Nine spin-polarized fermions on Haldane's sphere at 2l = 15 with dipolar repulsion

N = 9 spin-polarized fermions share the 16 orbitals of one Landau level on a sphere, a finite shell with l = 15/2. That is one flux quantum below the value 2l = (7/3) N − 5 of Jain's ν = 3/7 state. With n_m the number of pairs of angular momentum 2l − m (m odd), and Haldane's pseudopotentials V_m as coefficients,
H = 2.5958 n₁ + 0.3602 n₃ + 0.1763 n₅ + 0.1173 n₇ + 0.0906 n₉ + 0.0769 n₁₁ + 0.0698 n₁₃ + 0.0672 n₁₅.
These are the rounded values for 10/r³ in the n = 0 Landau level, with r the chord in magnetic lengths ℓ and radius √(15/2). There is no neutralizing background. Bound the ground-state energy E.

Bounds are rounded outwards (lower ones down, upper ones up), and the certificate's constant down. Gaps come from the printed numbers.

The 8 numbers n_m ≥ 0 sum to 36. Spread evenly over the pair states they give 27.68, the mean energy of all 11,440 states. The occupations 0111110000011110 of the L_z orbitals give E ≤ 22.47. An unrestricted determinant (70 ms) gives E ≤ 21.63. The best vector in 468 occupation states (30 ms) gives E ≤ 19.46. Gaps to the best upper bound are given as shares of the 8.22 gained below that mean.

Minimizing ⟨H⟩ over mean n_m, under conditions that every state obeys, bounds E from below. The rank-k density multipole has the square G_k = 9 + 2 Σ R_k(m) n_m ≥ 0, where the 6j symbol in R_k(m) = 16(−1)^m{15/2 15/2 15−m; 15/2 15/2 k} makes it a polynomial in x = (15 − m)(16 − m)/127.5 − 1: R₁ = x, R₂ = (255 x² + 2 x − 85)/168. The seven holes form h_m = n_m − (1/8) w_m ≥ 0 pairs in a channel of w_m states, so n₁ ≥ 29/8, n₃ ≥ 25/8, n₅ ≥ 21/8 and so on.
With G₁ alone, the minimum 6.57 has n₃ ≈ 1.22 and n₅ ≈ 34.78, where R₁ ≈ 0.224, −0.137 and G₁ = 0. Dually, with rounded multipliers, every V_m ≥ 0.2462 + 0.5097 R₁, and Σ R_k n_m ≥ −4.5, so E ≥ 36·0.2462 − 4.5·0.5097 ≥ 6.56.
With G₁ and G₂ alone, the minimum 9.18 has n₃ ≈ 20.15, n₅ ≈ 7.94 and n₁₅ ≈ 7.91, where R₂ ≈ −0.427, −0.479, 1.000 and G₁ = G₂ = 0. Dually, again with rounded multipliers, every V_m ≥ 0.3410 + 0.4802 R₁ + 0.2064 R₂, so E ≥ 36·0.3410 − 4.5·0.6866 ≥ 9.18.
With G₁, …, G₃ alone, the minimum 13.68 has n₁ ≈ 2.09, n₃ ≈ 19.41, n₉ ≈ 11.79 and n₁₁ ≈ 2.71, where R₃ ≈ −0.282, −0.334, 0.268, −0.221 and G₁ = G₂ = G₃ = 0.
With G₁, …, G₈ alone, the minimum 14.59 has n₁ ≈ 2.59, n₃ ≈ 17.24, n₅ ≈ 2.59, n₇ ≈ 1.11, n₉ ≈ 7.66 and n₁₁ ≈ 4.81, where R₈ ≈ −0.075, −0.372, 0.304, −0.324, 0.317, −0.156 and G₁ = G₂ = G₃ = G₇ = G₈ = 0.
Each row gives the bound, and the multipole that its minimum violates most, both from unrounded n_m.
conditions | E ≥ | gap | worst multipole | time
G_k, k ≤ 1 | 6.57 | 157% | G₂ = −25 | <1 ms
G_k, k ≤ 2 | 9.18 | 125% | G₉ = −19 | <1 ms
G_k, k ≤ 3 | 13.68 | 70% | G₇ = −5.9 | <1 ms
G_k, k ≤ 4 | 13.68 | 70% | G₇ = −5.9 | <1 ms
G_k, k ≤ 5 | 13.68 | 70% | G₇ = −5.9 | <1 ms
G_k, k ≤ 6 | 13.68 | 70% | G₇ = −5.9 | <1 ms
G_k, k ≤ 8 | 14.59 | 59% | G₉ = −3.0 | 1 ms
G_k, k ≤ 10 | 15.41 | 49% | all ≥ 0 | 2 ms
all G_k, holes | 16.43 | 37% | all ≥ 0 | 4 ms

A rounded certificate for the full linear program subtracts
0.295 G₁ + 0.17 G₂ + 0.045 G₃ + 0.001 G₁₁ + 1.789 h₁ + 0.005 h₇ + 0.006 h₁₅
from H, leaving the constant 1.8975 and pair energies ≥ 0.4032. So E ≥ 36·0.4032 + 1.8975 ≥ 16.41. The best trial state's excess of 3.05 over that sits, by unrounded values, in h₁ (84%), G₂ (6%), G₃ (5%) and G₁ (4%), with the other 1% in smaller terms. The unrounded certificate, which isn't printed, proves the stronger 16.43.

For cubic O, O†O + OO† has no three-body part, so it constrains the n_m too. Its positivity for O = a†a†a† (T1: 18 blocks up to 3×3, 30 ms) gives 16.74 (gap 33%). Adding O = a†a†a (T2: 22 blocks up to 8×8, 70 ms) gives 18.36 (gap 13%). In all, 18.36 ≤ E ≤ 19.46, with the lower bound from the run with T2, whose own certificate isn't printed.

The mean n_m at each optimum, and the structure factor from all the unrounded n_m (uncertified):
m | x | spread evenly | linear program | + T1, T2 | best trial
1 | 0.65 | 8.70 | 3.63 | 4.54 | 5.05
3 | 0.22 | 7.50 | 12.81 | 11.69 | 11.09
5 | −0.14 | 6.30 | 8.04 | 6.41 | 6.12
7 | −0.44 | 5.10 | 2.13 | 3.92 | 4.44
9 | −0.67 | 3.90 | 2.31 | 4.14 | 4.39
11 | −0.84 | 2.70 | 5.72 | 3.34 | 3.22
13 | −0.95 | 1.50 | 1.24 | 1.67 | 1.44
15 | −1.00 | 0.30 | 0.13 | 0.29 | 0.24
G_k/9 for k = 1, …, 12, linear program: 0, 0, 0, 1.43, 1.70, 0.29, 0.82, 0.20, 0.02, 0.28, 0, 0.68.
+ T1, T2: 0.00, 0.11, 0.26, 1.08, 1.34, 0.73, 0.44, 0.27, 0.19, 0.25, 0.41, 0.56.
Best trial: 0.04, 0.13, 0.38, 0.90, 1.26, 0.72, 0.43, 0.27, 0.23, 0.32, 0.44, 0.54.

Adding ⟨H⟩ ≤ 19.47 (just above the upper bound) and extremizing each quantity proves that every ground state has 4.53 ≤ ⟨n₁⟩ ≤ 5.15, 9.82 ≤ ⟨n₃⟩ ≤ 12.15, 4.90 ≤ ⟨G₅⟩ ≤ 14.56 and G₁ ≤ 1.10. As L(L + 1) = 63.75 G₁, its angular momentum is L ≤ 15/2, out of a possible 63/2.